Moment hierarchy for the transverse-field Ising ferromagnet on a partly bond-decorated CdSO₄ net, J = (−1, −0.5), h = 1.2

Spins 1/2 with Pauli matrices X, Y, Z sit on the infinite CdSO₄ net with an extra site on each bond of one kind. Its 3D cell has four sites (A1, A2, B1, B2), and A1(1,0,0) is A1 shifted by (1,0,0) cells. Each cell's six bonds form two symmetry classes:
class 1, J₁ = −1: A1–A1(1,0,0), A2–A2(0,1,0) (original bonds, making chains)
class 2, J₂ = −0.5: A1–B1, A1–B2, A2–B1, A2–B2(0,0,−1) (making chains)
H = Σ J ZᵢZⱼ − h Σ Xᵢ counts each bond once, with h = 1.2. Bound the ground-state energy per site, e.

Bounds and proved ranges are rounded outwards (lower ends down, upper ends up), and a tiny safety margin can shift even round values. Gaps and percentages come from the printed numbers.

Let z₁, z₂ be the means of ⟨ZZ⟩ over each class and x(A), x(B) those of ⟨X⟩ over each letter's sites. Then e = −0.5 z₁ − 0.5 z₂ − 0.6 x(A) − 0.6 x(B). Squares give a first bound. Products are symmetrized, so that anticommuting strings cancel, and a string outside H is bounded by ±1.
Call A1 site 0 and A1(1,0,0), A1(−1,0,0), B1, B2 sites 1 to 4, with T₁ = Z₀Z₁+Z₀Z₂, T₂ = Z₀Z₃+Z₀Z₄ and T₃ = X₀. For V = −1.3 + 0.42 T₁ + T₃,
  0 ≤ V² = 1.69 − 1.092 T₁ − 2.6 T₃ + 0.1764 T₁² + 0.84 T₁T₃ + T₃².
On average T₁ = 2z₁, T₃ = x(A), T₁² ≤ 4, T₁T₃ = 0 and T₃² = 1, so −2.184 z₁ − 2.6 x(A) ≥ −3.3956.
Call B1 site 0 and A1, A2 sites 1 to 2, with T₁ = Z₀Z₁+Z₀Z₂ and T₂ = X₀. For V = −1.3 + 0.42 T₁ + T₂,
  0 ≤ V² = 1.69 − 1.092 T₁ − 2.6 T₂ + 0.1764 T₁² + 0.84 T₁T₂ + T₂².
On average T₁ = 2z₂, T₂ = x(B), T₁² ≤ 4, T₁T₂ = 0 and T₂² = 1, so −2.184 z₂ − 2.6 x(B) ≥ −3.3956.
Multiplying by 0.2289 and 0.2289 and adding gives e ≥ −1.55451 + R, with the remainder R = −0.00009 z₁ − 0.00009 z₂ − 0.00486 x(A) − 0.00486 x(B) (rounded away from zero). Since z₁ ≤ 1, z₂ ≤ 1, x(A) ≤ 1 and x(B) ≤ 1, R ≥ −0.0099. So e ≥ −1.5645.

Any state bounds e from above. These repeat a unit along the given cell vectors, perhaps with commuting or disjoint gates on top, so that interval arithmetic can evaluate them on the infinite lattice.
optimized unit | repeated by | e ≤
four unentangled spins | (1,0,0) (0,1,0) (0,0,1) | −1.4166
four spins with 6 commuting gates exp(−iθSᶻSᶻ), one a bond, in local axes | (1,0,0) (0,1,0) (0,0,1) | −1.4249
one 11-site and one 9-site cluster | (2,−1,0) (1,2,0) (0,0,1) | −1.4219
one 11-site and one 9-site cluster joined by three 4-site and two 3-site gates | (2,−1,0) (1,2,0) (0,0,1) | −1.4252

The matrix ⟨P†Q⟩ over any list of operators is positive semidefinite in every state. A ground state averaged over symmetries keeps its energy, so entries can be equated under translations and 16 point operations, and many vanish or coincide by spin symmetries and time reversal. Optimizing over the remaining entries, or moments, is a semidefinite program, whose dual certificate is verified in interval arithmetic. Lists are centred on A1 and B1, with 1 included, and reach is the sum of an operator's sites' distances from the centre, in bonds. For example, with A1, A1(1,0,0), B1, A1(−1,0,0) as sites 0 to 3, the matrix's real part includes
P \ Q | Z₀ | Z₁ | Z₂ | Z₃ | iY₀
Z₀ | 1 | z₁ | z₂ | z₁ | x(A)
Z₁ | z₁ | 1 | ⟨Z₁Z₂⟩ | ⟨Z₁Z₃⟩ | 0
Z₂ | z₂ | ⟨Z₁Z₂⟩ | 1 | ⟨Z₁Z₂⟩ | 0
Z₃ | z₁ | ⟨Z₁Z₃⟩ | ⟨Z₁Z₂⟩ | 1 | 0
iY₀ | x(A) | 0 | 0 | 0 | 1

rung | operators added (how many at each centre) | moments | e ≥ | relative gap to −1.4252 | uncertified z₁, z₂, x(A), x(B) | seconds
1 | X, Y, Z to reach 1 (15+9); H's own bond strings to reach 1 (4+2) | 25 | −1.4846 | 4.2% | 0.73, 0.53, 0.60, 0.83 | <0.1
2 | X, Y, Z to reach 2 (39+27); H's own bond strings to reach 5 (28+22) | 197 | −1.4561 | 2.2% | 0.75, 0.52, 0.55, 0.82 | 0.1
3 | other Pauli strings on bonds to reach 1 (32+16) | 318 | −1.4401 | 1.0% | 0.73, 0.50, 0.54, 0.83 | 0.2
4 | products of spins two steps apart to reach 2 (126+63) | 891 | −1.4344 | 0.65% | 0.73, 0.50, 0.54, 0.83 | 1
5 | three-spin products to reach 2 (162+27) | 1149 | −1.4334 | 0.58% | 0.73, 0.50, 0.54, 0.83 | 3
6 | X, Y, Z to reach 4 (195+147) | 4277 | −1.4288 | 0.25% | 0.75, 0.51, 0.51, 0.82 | 27
Three-spin products live on connected triples.

Starting from rung 5's −1.4334, each group of operators is either dropped or extended by one shell, and the extensions' gains were used to choose rung 6:
operators | e ≥ if dropped | next reach (how many) | moments | e ≥ if extended
X, Y, Z | −1.4336 | 3 (87+69) | 2230 | −1.4305
H's own bond strings | −1.4342 | 7 (64+48) | 1950 | −1.4333
other Pauli strings on bonds | −1.4337 | 3 (96+64) | 2199 | −1.4323
products of spins two steps apart | −1.4359 | not run | – | –
three-spin products | −1.4344 | 3 (378+189) | 2752 | −1.4316
Dropping products of spins two steps apart costs most, 0.0025 or 30% of that rung's gap. Of the extensions that were run, that of X, Y, Z gains most, 0.0029 or 35% of that rung's gap. Adding other Pauli strings on bonds gained 0.016 at first, but only 0.0003 of that is lost by dropping them now.

Rung 6 raises the −1.5645 worked out above to −1.4288, with a separate certificate that isn't printed. So −1.4288 ≤ e ≤ −1.4252, which is 0.0086 to 0.0122 below the unentangled state's −1.4166. Quantum Monte Carlo on 1024 sites at temperature 1/10 gives an uncertified −1.4258 ± 0.0003. Minimizing and maximizing a mean under rung 5 and e ≤ −1.4252 bounds it too.
symmetry-averaged mean | rung 6, uncertified | best trial state | proved range
z₁ | 0.749 | 0.762 | 0.597 to 0.842
z₂ | 0.509 | 0.516 | 0.368 to 0.617
x(A) | 0.511 | 0.494 | not run
x(B) | 0.821 | 0.816 | 0.733 to 0.906
ZZ on A1–A2 (2 steps) | 0.714 | not run | 0.503 to 0.834
ZZ on A1–B1(1,0,0) (2 steps) | 0.482 | not run | 0.326 to 0.600
ZZ on A1–A2(1,0,0) (3 steps) | 0.710 | not run | 0.508 to 0.837
ZZ on A1–B1(0,0,1) (3 steps) | 0.474 | not run | not run
ZZ on A1–B1(0,1,0) (4 steps) | 0.475 | not run | not run

At other values of h, rung 5 and a state with commuting gates, its repeating unit and angles chosen afresh for each row, give these bounds, beside the rung's uncertified means:
h | e ≥ | e ≤ | relative gap | z₁ | z₂ | x(A) | x(B) | ZZ on A1–A2
0.45 | −1.0660 | −1.0658 | 0.019% | 0.98 | 0.90 | 0.16 | 0.42 | 0.97
0.7 | −1.1555 | −1.1547 | 0.069% | 0.93 | 0.78 | 0.26 | 0.59 | 0.93
0.95 | −1.2785 | −1.2755 | 0.24% | 0.85 | 0.64 | 0.39 | 0.73 | 0.85
1.45 | −1.6189 | −1.6013 | 1.1% | 0.57 | 0.35 | 0.69 | 0.90 | 0.49
1.7 | −1.8300 | −1.8055 | 1.4% | 0.42 | 0.24 | 0.81 | 0.95 | 0.29
2.2 | −2.2915 | −2.2803 | 0.49% | 0.27 | 0.14 | 0.92 | 0.98 | 0.11